A waveguide of width 3 with two bulges

x | 0 | 2 | 3 | 9 | 12 | 18 | 22 | 26 | 28 | 29 | 35
ceiling | 3 | 4 | 1 | 3 | 2 | 2 | 1 | 3 | −1 | −1 | 0
floor | 0 | 1 | −1 | 0 | −1 | −2 | −1 | −2 | −3 | −2 | −3

Two hard walls run straight between these heights, and level beyond them. Bound the eigenvalues λₙ of −∇² below the continuum.

Bounds are rounded outwards (lower ones down, upper ones up), and all levels with the potential V are rounded down. Gaps and percentages come from the printed numbers, and those over 300% keep two significant digits.

The continuum's edge is π²/9 = 1.096623. A cross-section of width w costs at least V = π²/w², so the lowest level of −f″ + Vf is a lower bound. Trial states f(x) times the local transverse ground state instead see W = V + (π²(a² + ab + b²)/3 + (a − b)²/4)/w², where a and b are the floor's and ceiling's slopes. So every level of −f″ + Wf is an upper bound (Born–Huang).

x | w | a, b | Ww²
0 to 2 | 3 | 1/2, 1/2 | 5π²/4 = 12.34
2 to 3 | 3 to 2 | −2, −3 | 22π²/3 + 1/4 = 72.63
3 to 9 | 2 to 3 | 1/6, 1/3 | 115π²/108 + 1/144 = 10.52
9 to 12 | 3 | −1/3, −1/3 | 10π²/9 = 10.97
12 to 18 | 3 to 4 | −1/6, 0 | 109π²/108 + 1/144 = 9.968
18 to 22 | 4 to 2 | 1/4, −1/4 | 49π²/48 + 1/16 = 10.14
22 to 26 | 2 to 5 | −1/4, 1/2 | 17π²/16 + 9/64 = 10.63
26 to 28 | 5 to 2 | −1/2, −2 | 11π²/4 + 9/16 = 27.70
28 to 29 | 2 to 1 | 1, 0 | 4π²/3 + 1/4 = 13.41
29 to 35 | 1 to 3 | −1/6, 1/6 | 109π²/108 + 1/36 = 9.989

At the energy edge − κ², the solution that decays on the left starts with f′/f = κ. By Sturm, a level lies lower exactly if f has a node or ends with f′/f < −κ. In unit steps, integrate with each step's least V at κ = 0.62, and with its largest W at κ = 0.42. The integration carries unrounded values.

to x | w there | least V | f′/f | largest W | f′/f
1 | 3 | 1.097 | 0.620 | 1.371 | 0.595
2 | 3 | 1.097 | 0.620 | 1.371 | 0.650
3 | 2 | 1.097 | 0.620 | 18.157 | 4.2
4 | 13/6 | 2.102 | 1.112 | 2.629 | 1.411
5 | 7/3 | 1.813 | 1.057 | 2.240 | 1.173
6 | 5/2 | 1.579 | 0.950 | 1.932 | 1.027
7 | 8/3 | 1.388 | 0.845 | 1.683 | 0.898
8 | 17/6 | 1.229 | 0.747 | 1.479 | 0.779
9 | 3 | 1.097 | 0.654 | 1.310 | 0.665
10 | 3 | 1.097 | 0.630 | 1.218 | 0.583
11 | 3 | 1.097 | 0.623 | 1.218 | 0.558
12 | 3 | 1.097 | 0.621 | 1.218 | 0.550
13 | 19/6 | 0.984 | 0.554 | 1.108 | 0.479
14 | 10/3 | 0.888 | 0.473 | 0.994 | 0.375
15 | 7/2 | 0.806 | 0.386 | 0.897 | 0.255
16 | 11/3 | 0.734 | 0.295 | 0.814 | 0.115
17 | 23/6 | 0.672 | 0.195 | 0.741 | −0.067
18 | 4 | 0.617 | 0.081 | 0.678 | −0.357
19 | 7/2 | 0.617 | −0.017 | 0.828 | −0.717
20 | 3 | 0.806 | 0.075 | 1.126 | −1.596
21 | 5/2 | 1.097 | 0.391 | 1.622 | node
22 | 2 | 1.579 | 0.820 | 2.534 | –
23 | 11/4 | 1.305 | 0.780 | 2.657 | –
24 | 7/2 | 0.806 | 0.496 | 1.405 | –
25 | 17/4 | 0.546 | 0.210 | 0.868 | –
26 | 5 | 0.395 | −0.118 | 0.588 | –
27 | 7/2 | 0.395 | −0.547 | 2.262 | –
28 | 2 | 0.806 | −0.970 | 6.926 | –
29 | 1 | 2.467 | 0.493 | 13.409 | –
30 | 4/3 | 5.552 | 2.166 | 9.989 | –
31 | 5/3 | 3.553 | 1.700 | 5.619 | –
32 | 2 | 2.467 | 1.348 | 3.596 | –
33 | 7/3 | 1.813 | 1.082 | 2.497 | –
34 | 8/3 | 1.388 | 0.867 | 1.835 | –
35 | 3 | 1.097 | 0.683 | 1.405 | –

The first ends above −0.62 with no node, so no level is below 0.7122. The second has a node, so λ₁ ≤ 0.9203. These and finer steps give these levels, where with V only the first is a bound:

step | levels with V | with W
1 | 0.7251, 0.7957, 1.0782 | 0.9124
1/4 | 0.8194, 0.8314 | 0.8676
1/32 | 0.8400, 0.8568 | 0.8557

Cutting off a lead 1.5 widths down with a Robin wall of coefficient κ leaves a tail that costs at least its threshold minus κ². So λₙ is at least the smaller of that and the cut region's n-th level, which finite elements bound by Lehmann–Goerisch. The same functions, with tails that decay at the rate κ, give upper bounds. Binding is the edge minus the upper bound.

n | κ | lower | upper | binding/edge | gap/binding
1 | 0.4941 | 0.852354 | 0.852355 | 22.3% | 0.00041%
2 | 0.2502 | 1.03396 | 1.03398 | 5.71% | 0.032%

Neumann cuts at x = 0 and 35 leave level 3 at or above 1.165, so exactly two levels lie below the edge. Of the binding energies of the first two, in steps of 1/32, V gives 105% and 380%, and W gives 99% and nothing.